Entropy of the lattice gas with at most two particles to a bond on the square-kagome lattice

The infinite square-kagome lattice has sites A to F in each cell (x,y). The bonds are A–B, A–C, A–D, A–F(0,−1), B–C(1,0), B–E, B–F(0,−1), C–D, C–E(−1,0), D–E, D–F, E–F and their translates, where a bare letter means cell 0. Each site holds n = 0 to 2 particles, and cᵢⱼ is 1 if nᵢ + nⱼ > 2 and otherwise 0. The Boltzmann weight has a factor (1 − cᵢⱼ) for each bond. Z sums these weights on a box of N sites with free boundaries. Bound p = lim (ln Z)/N, the entropy per site.

Bounds are rounded outwards (lower ones down, upper ones up). Gaps and percentages come from the printed numbers.

Give the states 0, 1, 2 independent probabilities (1/2, 1/2, 0) on every site, which breaks no exclusion. No state has an entropy above p, so p ≥ 0.6931.

Order the sites by y, then x, then letter, and write the weight as a product of one factor W per site, which depends on that site and on a few earlier ones, its shield. Summing over the last site turns its W into a number R(shield), and so on backwards, so each site multiplies Z by between min R and max R. Moving a positive factor from some sites in one W to their translates in another leaves p unchanged, and can make R more even. Each site is numbered 0, and its shield 1, 2, … is the first k of its list, but always includes those before the semicolon, with which it interacts.
A: F(0,−1); B(−1,0), E(−1,0), F(1,−1), F(−1,0), F(2,−1)
B: A, F(0,−1); F(1,−1), B(−1,0), E(−1,0), F(2,−1)
C: A, E(−1,0), B(−1,0); B, F(1,−1), F(−1,0)
D: C, A; B, F(1,−1), F(−1,0), F(2,−1)
E: D, B; F(1,−1), F(−1,0), F(2,−1), F(−2,0)
F: E, D; F(−1,0), F(1,−1), F(−2,0), B
States that break an exclusion within the shield cannot occur, and are left out.

With nothing moved, only the sites that interact with site 0 matter.
A: W = (1 − c₀₁), so R(0) = 3, R(1) = 2, R(2) = 1.
B: With the exclusion already obeyed on 1–2, W = (1 − c₀₁)(1 − c₀₂), so R(00) = 3, R(01) = R(10) = R(11) = 2, R(02) = R(20) = 1.
C: With the exclusion already obeyed on 2–3, W = (1 − c₀₁)(1 − c₀₂)(1 − c₀₃), so R(000) = 3, R(001) = R(010) = R(011) = R(100) = R(101) = R(110) = R(111) = 2, and otherwise R = 1.
D: With the exclusion already obeyed on 1–2, W = (1 − c₀₁)(1 − c₀₂), so R(00) = 3, R(01) = R(10) = R(11) = 2, R(02) = R(20) = 1.
E: W = (1 − c₀₁)(1 − c₀₂), so R(00) = 3, R(01) = R(10) = R(11) = 2, and otherwise R = 1.
F: With the exclusion already obeyed on 1–2, W = (1 − c₀₁)(1 − c₀₂), so R(00) = 3, R(01) = R(10) = R(11) = 2, R(02) = R(20) = 1.
Hence 1 × 1 × 1 × 1 × 1 × 1 ≤ e^(6p) ≤ 3 × 3 × 3 × 3 × 3 × 3, and 0.000 ≤ p ≤ 1.099.

At k = 1, move factors from 1 of A to 0 of F; 1 of B to 0 of A; 2 of B to 0 of F; 2 of C to 0 of E; 2 of D to 0 of A; 1 of D to 0 of C; 2 of F to 0 of D; 1 of F to 0 of E and 1,2 of F to 0,1 of E.
A: W = (1 − c₀₁) · (7/6)^(n₁²) · (4/5)^(2n₀²), so R(0) = 1 + 0.640 + 0.168 = 1.808, R(1) = 1.1667 + 0.7467 ≈ 1.913, R(2) = 1.853.
B: With the exclusion already obeyed on 1–2, W = (1 − c₀₁)(1 − c₀₂) · (5/4)^(n₁² + n₂²), so R(00) = 3, R(01) = R(10) = 2×5/4 = 5/2, R(02) = R(20) = 625/256, R(11) = 2×25/16 = 25/8.
C: With the exclusion already obeyed on 2–3, W = (1 − c₀₁)(1 − c₀₂)(1 − c₀₃) · (5/4)^(−n₀² + n₂²), so R(000) = 1 + 4/5 + 256/625 = 1381/625, R(001) = R(100) = R(101) = 1 + 4/5 = 9/5, R(010) = R(011) = R(110) = R(111) = 5/4 + 1 = 9/4, R(020) = R(120) = R(220) = 625/256, R(210) = R(211) = 5/4, and otherwise R = 1.
D: With the exclusion already obeyed on 1–2, W = (1 − c₀₁)(1 − c₀₂) · (5/4)^(n₁² + n₂²) · (5/6)^(n₀²), so R(00) = 1 + 0.8333 + 0.4823 ≈ 2.316, R(01) = R(10) = 1.250 + 1.042 = 2.292, R(02) = R(20) = 2.441, R(11) = 1.563 + 1.302 = 2.865.
E: W = (1 − c₀₁)(1 − c₀₂) · (4/5)^(n₀²) · (5/6)^(−n₀n₁ + n₀²), so R(00) = 1 + 2/3 + 16/81 = 151/81, R(01) = 1 + 2/3 = 5/3, R(10) = R(11) = 1 + 4/5 = 9/5, and otherwise R = 1.
F: With the exclusion already obeyed on 1–2, W = (1 − c₀₁)(1 − c₀₂) · (6/7)^(n₀²) · (4/5)^(n₀²) · (6/5)^(−n₁n₂ + n₁² + n₂²), so R(00) = 1 + 0.686 + 0.221 = 1.907, R(01) = R(10) = R(11) = 1.200 + 0.823 = 2.023, R(02) = R(20) = 2.074.
Hence, rounding outwards, 1.807 × 625/256 × 1 × 2.291 × 1 × 1.906 ≤ e^(6p) ≤ 1.914 × 25/8 × 625/256 × 2.865 × 151/81 × 2.074, and 0.493 ≤ p ≤ 0.848.

Next, arbitrary moved factors are optimized for each side separately, the lower one by a local search. The upper bound is then the Markov entropy decomposition, which replaces the entropy per site by that of a site given its shield. Gaps are relative to Δ ≈ 0.726, the midpoint of the best bounds.
k | shield states | p ≥ | p ≤ | gap/Δ | time
1 | 48 | 0.715 | 0.744 | 4.0% | 0.2 s
2 | 54 | 0.717 | 0.744 | 3.7% | 0.3 s
3 | 113 | 0.7252 | 0.7272 | 0.28% | 0.4 s
4 | 321 | 0.72587 | 0.72638 | 0.070% | 0.5 s
5 | 873 | 0.726030 | 0.726072 | 0.0058% | 2 s
6 | 2,439 | 0.726041 | 0.726054 | 0.0018% | 19 s

The Bethe approximation, 0.7281, lies 0.28% of Δ above the best upper bound. At k = 4, the upper bound is 1.099 with nothing moved, 0.7660 with one-site factors, 0.73060 with pairs and 0.72638 with triples, as with all factors.

The local distribution that attains the k = 6 upper bound has, uncertified, ⟨nᵢ⟩ = 0.488, against 0.500 in the product state. With an added weight w^(nᵢ) for each site, the bounds on p are these.
w | product state ≥ | k = 4 ≥ | k = 4 ≤
4/5 | 0.587 | 0.62238 | 0.62274
7/8 | 0.628 | 0.66268 | 0.66311
10/11 | 0.646 | 0.68038 | 0.68083
1 | 0.693 | 0.72587 | 0.72638
11/10 | 0.741 | 0.77329 | 0.77387
8/7 | 0.761 | 0.79286 | 0.79347
5/4 | 0.810 | 0.84000 | 0.84066